A particle in a convex pentagon

The vertices are A(0, 0), B(6, 0), C(7, 4), D(5, 5) and E(1, 3). Bound the lowest eigenvalue λ of the continuum −∇² with hard walls.

Bounds are rounded outwards (lower ones down, upper ones up), and mean energies are rounded up. Gaps and errors come from the printed bounds.

Each side has a linear function d that vanishes on it, and a point's distance from it is d/|∇d|.

side | function | length | value at (4, 2) | length/distance
AB | d₁ = y | 6 | 2 | 3
BC | d₂ = y + 24 − 4x | √17 | 10 | 17/10
CD | d₃ = 15 − x − 2y | √5 | 7 | 5/7
DE | d₄ = x + 5 − 2y | 2√5 | 5 | 2
EA | d₅ = 3x − y | √10 | 10 | 1

The area is S = 24.5, the perimeter P = 19.9936, and the last column adds up to Q = 8.4143. As 7d₁ + d₂ + 4d₄ = 44, the inradius is R ≤ 44/(7 + √17 + 4√5) ≤ 2.193. With j = 2.4048255… the first zero of J₀, the classical inequalities for convex regions give:

name | inequality | bound
Hersch | λ ≥ (π/2R)² | 0.5130
Makai | λ ≥ (πP/4S)² | 0.4107
Faber–Krahn | λ ≥ πj²/S | 0.7415
Pólya–Szegő | λ ≤ j²Q/2S | 0.9931
Pólya | λ ≤ (πP/2S)² | 1.644

Next, |∇ψ|² = (7/9)(∂xψ)² + (2/27)(∂xψ + 3∂yψ)² + (1/27)(2∂xψ − 3∂yψ)². The longest chords in these directions are 6×(1, 0) (between B and A), (5/3)×(1, 3) (between D and (10/3, 0)) and (11/8)×(2, −3) (between B and (13/4, 33/8)). On a chord t×v, the squared derivative along v costs at least π²/t², so λ ≥ π²(7/324 + 2/75 + 64/3267) ≥ 0.6697.

Barta's bound is the infimum of −∇²φ/φ for a positive φ. With φ = d₁^0.9 d₂^0.6 d₃^0.6 d₄^0.6 d₅^0.5 that ratio is

0.09/d₁² + 4.08/d₂² + 1.2/d₃² + 1.2/d₄² + 2.5/d₅² − 1.08/(d₁d₂) + 2.16/(d₁d₃) + 2.16/(d₁d₄) + 0.9/(d₁d₅) − 1.44/(d₂d₃) + 4.32/(d₂d₄) + 7.8/(d₂d₅) − 2.16/(d₃d₄) + 0.6/(d₃d₅) − 3/(d₄d₅).

Exact Bernstein coefficients on 20 triangles show it to be at least 0.54. At (4.2, 2.4), where d = (2.4, 9.6, 6, 4.4, 10.2), it is 0.5417. This bound is below Faber–Krahn's.

Crouzeix–Raviart elements prove λ₂ ≥ 1.70, so Temple's bound is mean − variance/(1.70 − mean). The trial states are d₁d₂d₃d₄d₅ times a polynomial. The mean energy and variance below belong to the polynomial that is best for Temple, and Rayleigh's upper bound has its own.

degree | terms | mean | variance | Temple | Rayleigh | gap/Rayleigh | time
0 | 1 | 0.9808 | 0.47274 | 0.3234 | 0.9808 | 67% | 9 ms
1 | 3 | 0.8834 | 0.1009 | 0.7598 | 0.8773 | 13% | 10 ms
2 | 6 | 0.8713 | 0.0719 | 0.7845 | 0.8695 | 9.8% | 10 ms
4 | 15 | 0.88281 | 0.0529 | 0.8180 | 0.8671 | 5.7% | 20 ms
6 | 28 | 0.8887 | 0.0449 | 0.8333 | 0.8662 | 3.8% | 40 ms
8 | 45 | 0.8892 | 0.03865 | 0.8415 | 0.86599 | 2.8% | 60 ms

Lehmann–Goerisch with 536 quintic finite-element functions gives 0.8658224 ≤ λ ≤ 0.8658232. Measured from the latter, Temple's error at degree 8 is about 150 times Rayleigh's. At E, with 135.0°, ψ grows as r^1.33, but these polynomials as r².